Density-matrix bounds for formyl chloride (CHOCl) as the orbital space grows

The model geometry is planar Cs, with these bond lengths in Å: C–Cl 1.77; C–O 1.18; C–H 1.11. Angles: O–C–Cl 124°, H–C–Cl 110°. H(M) is the Coulomb Hamiltonian of 10 electrons in the 5 highest filled orbitals of restricted Hartree–Fock/cc-pVDZ and the first M − 5 of their MP2 natural virtual orbitals, with 11 inner orbitals (10 a′, 1 a″) kept full. This finite model is defined by its integrals in double precision, and its lower bounds say nothing about the continuum.

Orbitals (Cs labels; main atomic weights; outer means beyond the valence shells):
1 (a′): σ(C–Cl, C–O); O 2p 40%, Cl 3p 26%, C 2p 20%
2 (a″): π(C–Cl, C–O); O 2p 51%, C 2p 35%
3 (a′): Cl 3p
4 (a″): π on Cl; Cl 3p 83%, O 2p 16%
5 (a′): mixed; O 2p 55%, Cl 3p 27%
6 (a″): π*(C–O); C 2p 59%, O 2p 30%
7 (a′): σ*(C–Cl); C 2p 42%, Cl 3p 26%, non-valence 16%
8 (a′): outer
9 (a′), 10 (a″), 11 (a′): outer Cl d

E(M) is its lowest singlet eigenvalue, in millihartree (mEh) from the Hartree–Fock determinant Φ, at −572.8138 hartree. How tight are the lower bounds at M = 6, 7, 8, 9 and 11, and does a bound for one space hold in the next?

Energy bounds are rounded outwards (lower ones down, upper ones up), and the tabulated MP2, CCSD and CCSD(T) energies towards E. The gaps and percentages that follow come from the printed numbers, and are rounded up where marked ≤.

⟨H⟩ is linear in the one- and two-electron density matrices (the moments), so its minimum under conditions that every state obeys is a lower bound, here certified in interval arithmetic. The minimizing moments are called the optimum. With annihilators a, occupations n = a†a and their total N, ⟨B†B⟩ ≥ 0 for any linear combination B of monomials aa (D), a†a† (Q) or a†a (G). For aaa (T1) or a†aa (T2), the three-electron terms cancel in ⟨B†B + BB†⟩ ≥ 0. The moments are spin-invariant, and obey the sum rules ⟨X(N − 10)⟩ = ⟨XS_z⟩ = 0 for X = 1 or a†a.

The MP2 occupations of orbitals 6 to 11 are 0.040, 0.026, 0.012, 0.011, 0.010, 0.010. Full CI gives the trial states Ψ, which are numerically exact.
M | determinants | totally symmetric singlet functions | distinct moments | E ≤
6 | C(6,5)² = 36 | 12 | 201 | −28.7437
7 | C(7,5)² = 441 | 104 | 353 | −54.4773
8 | C(8,5)² = 3,136 | 606 | 583 | −68.6481
9 | C(9,5)² = 15,876 | 2,688 | 918 | −83.418
11 | C(11,5)² = 213,444 | 30,632 | 1,969 | −119.93

Lower bounds, each with its gap over the correlation energy −E(M) and its seconds (– was not run):
M | DQ | DQG | DQG+T1 | DQG+T1+T2
6 | −28.7438 (≤ 0.00035%, 0.03) | −28.7438 (≤ 0.00035%, 0.05) | −28.7438 (≤ 0.00035%, 0.09) | −28.7438 (≤ 0.00035%, 0.4)
7 | −149.8 (175%, 0.05) | −56.185 (3.1%, 0.1) | −55.722 (2.3%, 0.2) | −54.5282 (0.093%, 1.6)
8 | −252.9 (268%, 0.2) | −73.49 (7.1%, 0.4) | −71.52 (4.2%, 0.9) | −68.8083 (0.23%, 7.9)
9 | −391 (369%, 0.7) | −93.37 (12%, 1.1) | −88.09 (5.6%, 2.5) | −83.683 (0.32%, 21)
11 | −1168 (874%, 3.3) | −139.30 (16%, 4.9) | −129.58 (8.0%, 12) | –
At M = 6 there are only two holes, for which Q is exact.

At M = 7 (moments are uncertified), the DQG optimum violates T1, for example on orbitals 1 [σ(C–Cl, C–O)], 4 [π on Cl], 5 [mixed], 6 [π*(C–O)] and 7 [σ*(C–Cl)]. Take B₁ = a₅↑a₁↓a₁↑, B₂ = a₇↑a₆↑a₄↓ and B₃ = a₇↓a₇↑a₅↑, with {B₁†, B₂} = 0 (braces are anticommutators).
rounded mean of | Ψ | DQG
{B₁†, B₁} = n₁↑n₁↓n₅↑ + (1−n₁↑)(1−n₁↓)(1−n₅↑) = 1 − n₁↑ − n₁↓ − n₅↑ + n₁↑n₁↓ + n₁↑n₅↑ + n₁↓n₅↑ | 0.98500 | 0.98531
{B₂†, B₂} = n₄↓n₆↑n₇↑ + (1−n₄↓)(1−n₆↑)(1−n₇↑) | 0.00451 | 0.00541
{B₃†, B₃} = n₅↑n₇↑n₇↓ + (1−n₅↑)(1−n₇↑)(1−n₇↓) | 0.00220 | 0.00234
{B₁†, B₃} = [n₅↑ + (1−n₅↑)]a†₁↑a†₁↓a₇↓a₇↑ = a†₁↑a†₁↓a₇↓a₇↑ | −0.03795 | −0.04486
{B₂†, B₃} = −[n₇↑ + (1−n₇↑)]a†₄↓a†₆↑a₇↓a₅↑ = −a†₄↓a†₆↑a₇↓a₅↑ | −0.00084 | −0.00148
For B = B₁ + 5B₂ + 20B₃, the last column gives ⟨B†B + BB†⟩ = 0.98531 + 25×0.00541 + 400×0.00234 − 40×0.04486 − 200×0.00148 = −0.03384, against 0.29175 in Ψ. Alone, this 3×3 block gains next to nothing.

At M = 7, the DQG optimum violates T2, for example on orbitals 1 [σ(C–Cl, C–O)], 5 [mixed] and 7 [σ*(C–Cl)]. Take B₁ = a†₅↓a₇↑a₁↑ and B₂ = a†₁↓a₇↑a₅↑.
rounded mean of | Ψ | DQG
{B₁†, B₁} = n₁↑(1−n₅↓)n₇↑ + (1−n₁↑)n₅↓(1−n₇↑) = n₅↓ − n₁↑n₅↓ + n₁↑n₇↑ − n₅↓n₇↑ | 0.00364 | 0.00391
{B₂†, B₂} = (1−n₁↓)n₅↑n₇↑ + n₁↓(1−n₅↑)(1−n₇↑) | 0.00172 | 0.00217
{B₁†, B₂} = −[n₇↑ + (1−n₇↑)]a†₁↑a†₁↓a₅↓a₅↑ = −a†₁↑a†₁↓a₅↓a₅↑ | −0.00234 | −0.00333
In the last column the cross term's size exceeds the Cauchy–Schwarz limit √(0.00391×0.00217) = 0.00291. For B = B₁ + B₂, ⟨B†B + BB†⟩ = 0.00391 + 0.00217 − 2×0.00333 = −0.00058, against 0.00068 in Ψ. Alone, this 2×2 block gives E ≥ −56.139, closing 2.7% of the gap.

At M = 8, the DQG optimum violates T1, for example on orbitals 1 [σ(C–Cl, C–O)], 3 [Cl 3p], 5 [mixed], 7 [σ*(C–Cl)] and 8 [outer]. Take B₁ = a₇↑a₃↑a₁↑ and B₂ = a₈↑a₅↑a₃↑.
rounded mean of | Ψ | DQG
{B₁†, B₁} = n₁↑n₃↑n₇↑ + (1−n₁↑)(1−n₃↑)(1−n₇↑) = 1 − n₁↑ − n₃↑ − n₇↑ + n₁↑n₃↑ + n₁↑n₇↑ + n₃↑n₇↑ | 0.00853 | 0.00896
{B₂†, B₂} = n₃↑n₅↑n₈↑ + (1−n₃↑)(1−n₅↑)(1−n₈↑) | 0.00098 | 0.00018
{B₁†, B₂} = −[n₃↑ + (1−n₃↑)]a†₁↑a†₇↑a₈↑a₅↑ = −a†₁↑a†₇↑a₈↑a₅↑ | −0.00224 | −0.00229
In the last column the cross term's size exceeds the Cauchy–Schwarz limit √(0.00896×0.00018) = 0.00127. For B = B₁ + 3B₂, ⟨B†B + BB†⟩ = 0.00896 + 9×0.00018 − 6×0.00229 = −0.00316, against 0.00391 in Ψ. Alone, this 2×2 block gives E ≥ −73.47, closing 0.4% of the gap.

At M = 9, the DQG optimum violates T1, for example on orbitals 3 [Cl 3p], 4 [π on Cl] and 9 [outer Cl d]. For B = a₉↑a₄↑a₃↑, {B†, B} = n₃↑n₄↑n₉↑ + (1−n₃↑)(1−n₄↑)(1−n₉↑) = 1 − n₃↑ − n₄↑ − n₉↑ + n₃↑n₄↑ + n₃↑n₉↑ + n₄↑n₉↑ has the mean 0.0015 in Ψ, but −0.0011 in that optimum. Alone, this inequality gives E ≥ −93.28, closing 0.9% of the gap.

The best bounds enclose the fall in E at each step. The last two columns name the first trial state that lies below the smaller space's lower bound.
step | at least | at most | undercuts DQG | undercuts DQ
6 → 7 | −28.7438 − (−54.4773) = 25.7335 | −28.7437 − (−54.5282) = 25.7845 | M = 7 | M = 7
7 → 8 | −54.5282 − (−68.6481) = 14.1199 | −54.4773 − (−68.8083) = 14.331 | M = 8 | none here
8 → 9 | −68.8083 − (−83.418) = 14.6097 | −68.6481 − (−83.683) = 15.0349 | M = 9 | none here
9 → 11 | −83.683 − (−119.93) = 36.247 | −83.418 − (−129.58) = 46.162 | M = 11 | none here
So a bound does not carry over: the best one for M = 6, 7, 8 or 9 is provably false in the next space.

Floating-point approximations, and the side of E(M) on which the bounds put them:
M | MP2 | CCSD | CCSD(T)
6 | −17.4 above | −28.7437 undecided | −28.7437 undecided
7 | −41.7 above | −53.19 above | −54.21 above
8 | −54.8 above | −67.45 above | −68.39 above
9 | −68.3 above | −82.24 above | −83.12 above
11 | −101.1 above | −118.63 above | −119.54 above
With all 35 virtual orbitals, MP2 gives −206.9.